From DQG towards DQG+T1+T2, one inequality at a time: calicene (C₈H₆), (4e, 4o)

The model geometry is planar C2v, with these bond lengths in Å: C1–C2, C4–C5 1.35; C1–C5 1.44; C2–C3, C3–C4 1.45; C3–C6 1.33; C6–C7, C6–C8 1.44; C7–C8 1.33; C1–H1, C5–H4 1.08; C2–H2, C4–H3 1.07; C7–H5, C8–H6 1.06. Angles: C2–C3–C6 127°, H2–C2–C3 124°, H5–C7–C6 149°, H1–C1–C2 127°. H is the Coulomb Hamiltonian of 4 electrons in the 4 natural orbitals of a ¹A₁ CASSCF/6-31G solution, with 25 inner orbitals (13 a₁, 1 a₂, 2 b₁, 9 b₂) kept full. This finite model is defined by its integrals in double precision, and its lower bounds say nothing about the continuum.

Orbitals (C2v labels; main atomic weights):
1 (a₁): σ(C3–C6); C3 2p 37%, C6 2p 30%, C6 2s 20%
2 (b₁): π(C3–C6); C3 2p 52%, C6 2p 36%
3 (b₁): π*(C3–C6); C6 2p 52%, C3 2p 34%
4 (a₁): σ*(C3–C6); C6 2s 32%, C3 2p 27%, C3 2s 24%

The determinant Φ with occupations |2200⟩ lies at −306.1585 hartree. E is H's lowest singlet eigenvalue, in millihartree (mEh) from there, and −E will be called the correlation energy. Starting from the DQG lower bound, how much does each short violated inequality of type T1 or T2 buy?

Energy bounds are rounded outwards (lower ones down, upper ones up). The gaps and percentages that follow come from the printed numbers.

⟨H⟩ is linear in the one- and two-electron density matrices (the moments), so its minimum under conditions that every state obeys is a lower bound, here certified in interval arithmetic. The minimizing moments are called the optimum. With annihilators a, occupations n = a†a and their total N, ⟨B†B⟩ ≥ 0 for any linear combination B of monomials aa (D), a†a† (Q) or a†a (G). For aaa (T1) or a†aa (T2), the three-electron terms cancel in ⟨B†B + BB†⟩ ≥ 0. The moments are spin-invariant, and obey the sum rules ⟨X(N − 4)⟩ = ⟨XS_z⟩ = 0 for X = 1 or a†a.

Full CI (12 ¹A₁ functions) gives a state Ψ with the leading weights |2200⟩ 0.968, |2020⟩ 0.019, |1111⟩ 0.0091, |0202⟩ 0.0032, |2002⟩ 0.00025, |0022⟩ 0.00022 and occupations 1.984, 1.952, 0.048, 0.016. Ψ proves E ≤ −45.3162 and is numerically exact, so a lower bound's gap to that is its own slack. DQG gives E ≥ −46.251, a gap of 2.1% of the correlation energy, and DQG+T1+T2 gives E ≥ −45.3302 (0.031%, in 0.2 s). Each step below finds a few monomials that expose a violation in the last optimum, imposes the condition on all their combinations (a small block of its matrix), and minimizes again. Progress is given as a share of the way from DQG to DQG+T1+T2. Moments are uncertified, and those of the DQG optimum include the occupations 1.983, 1.950, 0.050, 0.017.

Step 1. The optimum violates T1 on orbitals 1 [σ(C3–C6)], 2 [π(C3–C6)], 3 [π*(C3–C6)] and 4 [σ*(C3–C6)]. Take B₁ = a₃↓a₃↑a₁↑ and B₂ = a₄↑a₃↑a₂↓ (braces are anticommutators).
rounded mean of | Ψ | DQG
{B₁†, B₁} = n₁↑n₃↑n₃↓ + (1−n₁↑)(1−n₃↑)(1−n₃↓) = 1 − n₁↑ − n₃↑ − n₃↓ + n₁↑n₃↑ + n₁↑n₃↓ + n₃↑n₃↓ | 0.0220 | 0.0232
{B₂†, B₂} = n₂↓n₃↑n₄↑ + (1−n₂↓)(1−n₃↑)(1−n₄↑) | 0.0021 | 0.0009
{B₁†, B₂} = [n₃↑ + (1−n₃↑)]a†₁↑a†₃↓a₄↑a₂↓ = a†₁↑a†₃↓a₄↑a₂↓ | −0.0063 | −0.0069
In the last column the cross term's size exceeds the Cauchy–Schwarz limit √(0.0232×0.0009) = 0.0046. For B = B₁ + 3B₂, ⟨B†B + BB†⟩ = 0.0232 + 9×0.0009 − 6×0.0069 = −0.0101, against 0.0031 in Ψ. Then E ≥ −46.080, up by 0.171, and 19% of the way.

Step 2. The optimum violates T1 on orbitals 1 [σ(C3–C6)], 2 [π(C3–C6)], 3 [π*(C3–C6)] and 4 [σ*(C3–C6)]. Take B₁ = a₄↓a₂↑a₁↑ and B₂ = a₃↑a₂↓a₂↑.
rounded mean of | Ψ | after step 1
{B₁†, B₁} = n₁↑n₂↑n₄↓ + (1−n₁↑)(1−n₂↑)(1−n₄↓) = 1 − n₁↑ − n₂↑ − n₄↓ + n₁↑n₂↑ + n₁↑n₄↓ + n₂↑n₄↓ | 0.0021 | 0.0022
{B₂†, B₂} = n₂↑n₂↓n₃↑ + (1−n₂↑)(1−n₂↓)(1−n₃↑) | 0.0005 | −0.0001
{B₁†, B₂} = −[n₂↑ + (1−n₂↑)]a†₁↑a†₄↓a₃↑a₂↓ = −a†₁↑a†₄↓a₃↑a₂↓ | −0.0010 | −0.0012
The last column's −0.0001 for B₂ is already impossible, and the cross term makes it worse. For B = B₁ + 2B₂, ⟨B†B + BB†⟩ = 0.0022 − 4×0.0001 − 4×0.0012 = −0.0030, against 0.0001 in Ψ. Then E ≥ −46.000, up by 0.080, and 27% of the way.

Step 3. The optimum violates T1 on orbitals 1 [σ(C3–C6)], 2 [π(C3–C6)] and 3 [π*(C3–C6)]. Take B₁ = a₃↓a₂↑a₁↑ and B₂ = a₃↑a₂↑a₁↓.
rounded mean of | Ψ | after step 2
{B₁†, B₁} = n₁↑n₂↑n₃↓ + (1−n₁↑)(1−n₂↑)(1−n₃↓) = 1 − n₁↑ − n₂↑ − n₃↓ + n₁↑n₂↑ + n₁↑n₃↓ + n₂↑n₃↓ | 0.00211 | 0.00193
{B₂†, B₂} = n₁↓n₂↑n₃↑ + (1−n₁↓)(1−n₂↑)(1−n₃↑) | 0.00099 | 0.00086
{B₁†, B₂} = [n₂↑ + (1−n₂↑)]a†₁↑a†₃↓a₃↑a₁↓ = a†₁↑a†₃↓a₃↑a₁↓ | 0.00144 | 0.00169
In the last column the cross term's size exceeds the Cauchy–Schwarz limit √(0.00193×0.00086) = 0.00129. For B = B₁ − B₂, ⟨B†B + BB†⟩ = 0.00193 + 0.00086 − 2×0.00169 = −0.00059, against 0.00022 in Ψ. Then E ≥ −45.980, up by 0.020, and 29% of the way.

Step 4. The optimum violates T1 on orbitals 2 [π(C3–C6)], 3 [π*(C3–C6)] and 4 [σ*(C3–C6)]. Take B₁ = a₄↑a₃↑a₂↓ and B₂ = a₄↓a₃↑a₂↑.
rounded mean of | Ψ | after step 3
{B₁†, B₁} = n₂↓n₃↑n₄↑ + (1−n₂↓)(1−n₃↑)(1−n₄↑) = 1 − n₂↓ − n₃↑ − n₄↑ + n₂↓n₃↑ + n₂↓n₄↑ + n₃↑n₄↑ | 0.00211 | 0.00196
{B₂†, B₂} = n₂↑n₃↑n₄↓ + (1−n₂↑)(1−n₃↑)(1−n₄↓) | 0.00099 | 0.00088
{B₁†, B₂} = [n₃↑ + (1−n₃↑)]a†₂↓a†₄↑a₄↓a₂↑ = a†₂↓a†₄↑a₄↓a₂↑ | 0.00144 | 0.00165
In the last column the cross term's size exceeds the Cauchy–Schwarz limit √(0.00196×0.00088) = 0.00131. For B = B₁ − B₂, ⟨B†B + BB†⟩ = 0.00196 + 0.00088 − 2×0.00165 = −0.00046, against 0.00022 in Ψ. Then E ≥ −45.855, up by 0.125, and 43% of the way.

Step 5. The optimum violates T1 on orbitals 1 [σ(C3–C6)], 2 [π(C3–C6)], 3 [π*(C3–C6)] and 4 [σ*(C3–C6)]. Take B₁ = a₄↑a₃↓a₃↑, B₂ = a₄↑a₂↓a₂↑ and B₃ = a₃↑a₂↓a₁↑.
rounded mean of | Ψ | after step 4
{B₁†, B₁} = n₃↑n₃↓n₄↑ + (1−n₃↑)(1−n₃↓)(1−n₄↑) = 1 − n₃↑ − n₃↓ − n₄↑ + n₃↑n₃↓ + n₃↑n₄↑ + n₃↓n₄↑ | 0.96847 | 0.96805
{B₂†, B₂} = n₂↑n₂↓n₄↑ + (1−n₂↑)(1−n₂↓)(1−n₄↑) | 0.02199 | 0.02270
{B₃†, B₃} = n₁↑n₂↓n₃↑ + (1−n₁↑)(1−n₂↓)(1−n₃↑) | 0.00598 | 0.00584
{B₁†, B₂} = [n₄↑ + (1−n₄↑)]a†₃↑a†₃↓a₂↓a₂↑ = a†₃↑a†₃↓a₂↓a₂↑ | −0.13561 | −0.13765
{B₁†, B₃} = [n₃↑ + (1−n₃↑)]a†₃↓a†₄↑a₂↓a₁↑ = a†₃↓a†₄↑a₂↓a₁↑ | 0.05460 | 0.05594
{B₂†, B₃} = [n₂↓ + (1−n₂↓)]a†₂↑a†₄↑a₃↑a₁↑ = a†₂↑a†₄↑a₃↑a₁↑ | −0.01058 | −0.01105
For B = B₁ + 11B₂ + 12B₃, the last column gives ⟨B†B + BB†⟩ = 0.96805 + 121×0.02270 + 144×0.00584 − 22×0.13765 + 24×0.05594 − 264×0.01105 = −0.04723, against 0.02424 in Ψ. Then E ≥ −45.742, up by 0.113, and 55% of the way.

Step 6. The optimum violates T1 on orbitals 1 [σ(C3–C6)], 2 [π(C3–C6)], 3 [π*(C3–C6)] and 4 [σ*(C3–C6)]. Take B₁ = a₃↓a₃↑a₁↑, B₂ = a₃↓a₂↑a₁↑, B₃ = a₄↑a₃↑a₂↓ and B₄ = a₄↑a₁↓a₁↑, with {B₂†, B₃} = 0.
rounded mean of | Ψ | after step 5
{B₁†, B₁} = n₁↑n₃↑n₃↓ + (1−n₁↑)(1−n₃↑)(1−n₃↓) = 1 − n₁↑ − n₃↑ − n₃↓ + n₁↑n₃↑ + n₁↑n₃↓ + n₃↑n₃↓ | 0.02199 | 0.02265
{B₂†, B₂} = n₁↑n₂↑n₃↓ + (1−n₁↑)(1−n₂↑)(1−n₃↓) | 0.00211 | 0.00204
{B₃†, B₃} = n₂↓n₃↑n₄↑ + (1−n₂↓)(1−n₃↑)(1−n₄↑) | 0.00211 | 0.00204
{B₄†, B₄} = n₁↑n₁↓n₄↑ + (1−n₁↑)(1−n₁↓)(1−n₄↑) | 0.00046 | 0.00034
{B₁†, B₂} = [n₁↑n₃↓ − (1−n₁↑)(1−n₃↓)]a†₃↑a₂↑ = −(1 − n₁↑ − n₃↓)a†₃↑a₂↑ | 0.00028 | 0.00188
{B₁†, B₃} = [n₃↑ + (1−n₃↑)]a†₁↑a†₃↓a₄↑a₂↓ = a†₁↑a†₃↓a₄↑a₂↓ | −0.00627 | −0.00659
{B₁†, B₄} = [n₁↑ + (1−n₁↑)]a†₃↑a†₃↓a₄↑a₁↓ = a†₃↑a†₃↓a₄↑a₁↓ | 0.00008 | −0.00003
{B₂†, B₄} = [n₁↑ + (1−n₁↑)]a†₂↑a†₃↓a₄↑a₁↓ = a†₂↑a†₃↓a₄↑a₁↓ | 0.00099 | 0.00088
{B₃†, B₄} = [n₄↑ + (1−n₄↑)]a†₂↓a†₃↑a₁↓a₁↑ = a†₂↓a†₃↑a₁↓a₁↑ | 0.00002 | −0.00018
For B = B₁ − 2B₂ + 3B₃ + 3B₄, the last column gives ⟨B†B + BB†⟩ = 0.02265 + 4×0.00204 + 9×0.00204 + 9×0.00034 − 4×0.00188 − 6×0.00659 − 6×0.00003 − 12×0.00088 − 18×0.00018 = −0.00881, against 0.00378 in Ψ. Then E ≥ −45.694, up by 0.048, and 60% of the way.

Step 7. The optimum violates T1 on orbitals 1 [σ(C3–C6)], 2 [π(C3–C6)], 3 [π*(C3–C6)] and 4 [σ*(C3–C6)]. Take B₁ = a₄↑a₂↓a₁↑ and B₂ = a₃↑a₂↓a₂↑.
rounded mean of | Ψ | after step 6
{B₁†, B₁} = n₁↑n₂↓n₄↑ + (1−n₁↑)(1−n₂↓)(1−n₄↑) = 1 − n₁↑ − n₂↓ − n₄↑ + n₁↑n₂↓ + n₁↑n₄↑ + n₂↓n₄↑ | 0.00099 | 0.00108
{B₂†, B₂} = n₂↑n₂↓n₃↑ + (1−n₂↑)(1−n₂↓)(1−n₃↑) | 0.00046 | 0.00032
{B₁†, B₂} = [n₂↓ + (1−n₂↓)]a†₁↑a†₄↑a₃↑a₂↑ = a†₁↑a†₄↑a₃↑a₂↑ | −0.00068 | −0.00070
For B = B₁ + 2B₂, the last column gives ⟨B†B + BB†⟩ = 0.00108 + 4×0.00032 − 4×0.00070 = −0.00044, against 0.00011 in Ψ. Then E ≥ −45.654, up by 0.040, and 65% of the way.

Step 8. The optimum violates T1 on orbitals 1 [σ(C3–C6)], 2 [π(C3–C6)], 3 [π*(C3–C6)] and 4 [σ*(C3–C6)]. Take B₁ = a₄↑a₃↓a₃↑, B₂ = a₄↑a₂↓a₂↑ and B₃ = a₃↓a₂↑a₁↑.
rounded mean of | Ψ | after step 7
{B₁†, B₁} = n₃↑n₃↓n₄↑ + (1−n₃↑)(1−n₃↓)(1−n₄↑) = 1 − n₃↑ − n₃↓ − n₄↑ + n₃↑n₃↓ + n₃↑n₄↑ + n₃↓n₄↑ | 0.96847 | 0.96824
{B₂†, B₂} = n₂↑n₂↓n₄↑ + (1−n₂↑)(1−n₂↓)(1−n₄↑) | 0.02199 | 0.02218
{B₃†, B₃} = n₁↑n₂↑n₃↓ + (1−n₁↑)(1−n₂↑)(1−n₃↓) | 0.00211 | 0.00216
{B₁†, B₂} = [n₄↑ + (1−n₄↑)]a†₃↑a†₃↓a₂↓a₂↑ = a†₃↑a†₃↓a₂↓a₂↑ | −0.13561 | −0.13558
{B₁†, B₃} = −[n₃↓ + (1−n₃↓)]a†₃↑a†₄↑a₂↑a₁↑ = −a†₃↑a†₄↑a₂↑a₁↑ | −0.03240 | −0.03426
{B₂†, B₃} = −[n₂↑ + (1−n₂↑)]a†₂↓a†₄↑a₃↓a₁↑ = −a†₂↓a†₄↑a₃↓a₁↑ | 0.00627 | 0.00660
For B = B₁ + 12B₂ − 21B₃, the last column gives ⟨B†B + BB†⟩ = 0.96824 + 144×0.02218 + 441×0.00216 − 24×0.13558 + 42×0.03426 − 504×0.00660 = −0.02668, against 0.01162 in Ψ. Then E ≥ −45.646, up by 0.008, and 66% of the way.

Some later steps, taken in the same way:
step | type | the block's lowest eigenvalue | E ≥ | of the way | gap over −E
10 | T1 | −0.000080 | −45.642 | 66% | 0.72%
15 | T1 | −0.000008 | −45.631 | 67% | 0.69%
20 | T1 | −0.000003 | −45.628 | 68% | 0.69%
23 | T1 | −0.000002 | −45.628 | 68% | 0.69%

At step 10, withdrawing the block of step 1, 2, 3, 4, 5, 6, 7 or 8 would cost under 0.001, under 0.001, under 0.001, 0.022, 0.006, 0.032, under 0.001 or 0.010 mEh. After step 23 the search finds nothing more to add. After step 23, the whole matrices still have an eigenvalue of −0.00008 in T1 and −0.00028 in T2.